Sum-rule bounds on the π polarizability of 4-chloroaniline

4-Chloroaniline, C₆H₆ClN, is the planar ring C(NH₂)–CH–CH–C(Cl)–CH–CH, numbered 1 to 6 in that order, with N7 on C1 and Cl8 on C4. The ring atoms lie on a circle in the yz plane, with z pointing from its centre to C1 and numbers increasing from +z towards +y, and outside bonds are radial (120° angles within substituents). Its bonds, and their symmetric copies, are C1–C2 = 1.41, C2–C3 = 1.39, C3–C4 = 1.40, C1–N7 = 1.38, C4–Cl8 = 1.76, N–H = 1.01 and C–H = 1.09 Å. Ĥ is the Coulomb Hamiltonian of 10 π electrons (56 more are frozen) in 8 orbitals: π₁² π₂² π₃² π₄² π₅² of Hartree–Fock (RHF) in cc-pVDZ, and the 3 virtual π combinations closest to the STO-3G space. Its rounded integrals define a finite-basis problem, not the continuum one. Energies are in Eh, with totals counted from E(RHF) = −744.674 Eh. The Fock levels are π₁ −0.548 (21% on C1), π₂ −0.496 (42% on Cl8), π₃ −0.424 (41% on Cl8), π₄ −0.349 (26% each on C2 and C6), π₅ −0.285 (25% on C4), π₆ 0.232 (26% each on C3 and C5), π₇ 0.242 (35% on C1) and π₈ 0.459 (20% on C1). Percentages are uncertified weights of orbitals on atoms and, below, of vectors in excitations i → a of the RHF determinant (only the largest are listed).

ψ is the lowest of 616 ¹A₁ states (in C₂v). An excited state n, at ω above it, has strength s = |⟨n|Z|ψ⟩|², where Z sums the electrons' coordinates. Bound α_zz = 2Σs/ω, and likewise α_yy, in atomic units, from the sums m_k = Σsωᵏ, which are expectation values in ψ, and a sharp floor under ω. Bounds are rounded outwards. Widths are taken from the printed bounds; other table entries, intermediate steps and diagnostics use unrounded values.

Z takes ψ into 615 excited ¹A₁ states, as 56% π₅ → π₇ and 31% π₄ → π₆. The lowest (74% π₅ → π₇) has ω ≥ Δ = 0.334. Both ψ and Δ come from an untimed diagonalization, and are then verified. The sums are m₀ = 6.48506, m₁ = 2.55971, m₂ = 1.04876 and m₃ = 0.458402. Putting every ω at Δ gives Unsöld's α_zz ≤ 2m₀/Δ = 12.970/0.334 ≈ 38.9. The mean is a₁ = m₁/m₀ = 0.39471, so by convexity α_zz ≥ 12.970/0.39471 ≈ 32.8. With the variance b₁² = m₂/m₀ − a₁² ≈ 0.00592, the worst case is a 2×2 matrix with elements a₁, b₁ and a* that has one level at Δ. That needs a* = 0.334 + 0.00592/(0.39471 − 0.334) ≈ 0.432, so α_zz ≤ 12.970/(0.39471 − 0.00592/0.4316) ≈ 34.1. From m₃ the true element is a₂ ≈ 0.7622, and 12.970/(0.39471 − 0.00592/0.7622) ≈ 33.5 is a lower bound again. In general the sums through m_2k fix k Lanczos steps, and α_zz = 2m₀/(a₁ − b₁²/(a₂ − b₂²/…)). As the derivatives of 1/ω alternate in sign, this is too low when cut off after a_k (Gauss), and too high when closed by the a* that puts a pole at Δ (Radau):
k | a_k | b_k | a* | α_zz ≥ | ≤ | width/middle
1 | 0.3947 | 0.07697 | 0.4316 | 32.8 | 34.1 | 3.9%
2 | 0.7622 | 0.3149 | 0.6339 | 33.52 | 33.70 | 0.54%
3 | 0.9733 | 0.4531 | 0.9389 | 33.624 | 33.661 | 0.11%
4 | 1.166 | 0.3887 | 0.9992 | 33.6519 | 33.6574 | 0.016%

The 4 steps take 1 ms. At k = 2, Gauss puts the rounded strengths 6.233 at 0.379 and 0.252 at 0.778, and Radau 2.810 at 0.334, 3.617 at 0.432 and 0.058 at 1.025. The uncertified spectrum's main lines are 2.18 at 0.335 (74% π₅ → π₇), 0.444 at 0.370 (22% π₅ → π₈) and 3.35 at 0.410 (80% π₄ → π₆). Radau's pole at Δ gives 50% of its bound, and the real level 39% of α_zz. The upper side has 22% of the unrounded slack. The oscillator strengths sum to 2m₁ = 5.12, against 10 active electrons.

Y takes ψ into 560 excited ¹B₂ states, as 41% π₅ → π₆, 40% π₄ → π₇ and 9.1% π₂ → π₆. The lowest (50% π₅ → π₆) has ω ≥ Δ = 0.236. Here m₀ = 4.346, so α_yy ≤ 8.691/0.236 ≈ 36.9, and then:
k | a_k | b_k | a* | α_yy ≥ | ≤ | width/middle
1 | 0.4314 | 0.08486 | 0.2729 | 20.1 | 21.5 | 6.7%
2 | 0.7489 | 0.3211 | 0.4526 | 20.60 | 20.82 | 1.1%
3 | 0.7888 | 0.4009 | 0.7141 | 20.707 | 20.761 | 0.26%

By each table's last row, the difference α_zz − α_yy lies in [12.8909, 12.9504], and its sign is settled at k = 1. At a frequency ν < 0.334, 2/ω becomes 1/(ω − ν) + 1/(ω + ν). At k = 4, the ν² coefficient of α_zz lies in [237.51, 238.22], and α_zz(ν) in:
ν | k = 1 | k = 2 | k = 4
0.1 | [35.1, 36.9] | [35.98, 36.31] | [36.216, 36.233]
0.2 | [44.2, 49.5] | [46.2, 47.7] | [47.19, 47.35]
0.3 | [77.8, 140.0] | [88.6, 119.7] | [102, 113]